Ground state of 28 particles with the Coulomb repulsion 1/r on a cone

28 identical classical particles lie on the cone z = 0.5ρ, ρ ≤ 1 (ρ is the distance from the z axis). Each of the 378 pairs adds v = 1/r, with r the straight-line distance. Enclose the lowest energy E₀ over all configurations.

Bounds, including the cost of any other n, are rounded outwards (lower ones down, upper ones up). Gaps come from the printed bounds.

The tangent in r² at r = 1.44 gives v ≥ 1.0416 − 0.16745r² (rounded outwards). All points lie in a ball of squared radius 1, so Σ_pairs r² ≤ 784, and E₀ ≥ 262. A regular 28-gon at ρ = 1 has the distances 0.224, 0.445, 0.661, 0.868, 1.064, 1.247, 1.414, 1.564, 1.693, 1.802, 1.888, 1.95, 1.987, 2. Unrounded, they give v = 4.466, 2.247, 1.514, 1.152, 0.9398, 0.8019, 0.7071, 0.6395, 0.5905, 0.5550, 0.5297, 0.5129, 0.5032, 0.5000, so E₀ ≤ 431.5.

The best of 600 numerical descents (point group C3v), with its particles grouped by place on the meridian, and with distances and energies from the unrounded positions:
particles | ρ | z | azimuths φ (°) | nearest r | Σv within
1 | 0 | 0 | – | 0.602 | 0
6 | 0.539 | 0.269 | 51 111 171 231 291 351 | 0.52 to 0.53 | 20.357
21 | 1 | 0.5 | 0 17 34 51 69 86 103 120 137 154 171 189 206 223 240 257 274 291 309 326 343 | 0.297 | 222.485
Pairs between rows add 9.964 (1 with 2), 18.783 (1 with 3), 130.623 (2 with 3). The total, verified and rounded up, gives E₀ ≤ 402.212.

Let K(x, x′) = Σ_m K_m(s, s′) cos m(φ − φ′), s being the place on the meridian. If each K_m is a positive semidefinite form in a few functions of s, then Σ_ij K, with i = j included, is a sum of squares. Subtracting it and sharing the one-body terms among the pairs gives E₀ ≥ 378 min [v − 2K(x, x′) + W(x) + W(x′)] with W = −K(x, x)/27. With functions adapted to the trial configuration above, a semidefinite program picks K at sampled positions, and the minimum is then bounded rigorously on small cells that cover all positions. Its dual, the relaxed optimum, is a pair distribution that no configuration need have. The table gives its (uncertified) particle count and mean z in zones cut midway between the rows above. Gaps are relative to 28a|v′(a)| = 94.0, with a = 0.298 the median nearest distance.
functions for m = 0, 1, … | relaxed optimum | lower bound | gap | seconds
4 2 2 1 1 | 1.03 at ≈0, 0.06 at 0.25, 26.91 at 0.5 | 351.0 | 54% | 3.8
5 3 3 2 2 1 1 1 | 1.11 at 0.03, 2.55 at 0.23, 24.34 at 0.5 | 382.6 | 21% | 4.1
7 5 4 4 3 3 2 2 1 1 1 1 1 | 1 at ≈0, 4.97 at 0.26, 22.03 at 0.5 | 398.60 | 3.8% | 5.5
9 7 6 6 5 5 4 4 4 3 3 2 2 2 1 1 1 1 1 | 1 at ≈0, 5.6 at 0.26, 21.4 at 0.5 | 402.046 | 0.18% | 11
12 10 9 8 8 7 7 6 6 6 5 5 4 4 3 3 3 2 2 2 1 1 1 1 1 | 1 at ≈0, 5.68 at 0.26, 21.32 at 0.5 | 402.101 | 0.12% | 13

A harmonic costs nothing on a thin ring where its own sum vanishes. On the trial's largest row, the unrounded angles give Σ_ij cos m(φ − φ′) = 0, 0, 2×10⁻⁸, 0, 0, 0.01, 0, 0, 1×10⁻⁵, 0, 0, 1×10⁻⁵, 0, 0 for m = 1 to 14. Of the best kernel's gap of 0.111 (with shares from unrounded values), 20% is the trial's Σ_ij K, led by m = 0 (19%). Passing from sampled positions to whole cells loses 64%, and the rest is pairs above the minimum.

The number n of particles with z < 0.390625 is 7 in the trial and 6.68 in the best kernel's relaxed optimum. Once n is fixed, pairs with two, one or no particles there can have separate minima. For n = 7 a new kernel gives 21 × 1.091547 + 147 × 1.066647 + 210 × 1.059237 ≥ 402.159. One more kernel is made for n = 0 to 6 together and one for n = 8 to 28 together (56 s in all), and each n takes the best bound from any kernel, the earlier ones included:
n | E, at least
0 to 4 | 403.610
5 | 403.021
6 | 402.319
7 | 402.159
8 | 403.002
9 | 404.341
10 to 28 | 405.770
Every ground state thus has n = 7, and any other n costs at least 0.1 more. In all, 402.159 ≤ E₀ ≤ 402.212, a gap of 0.056% against the tangent's 149%.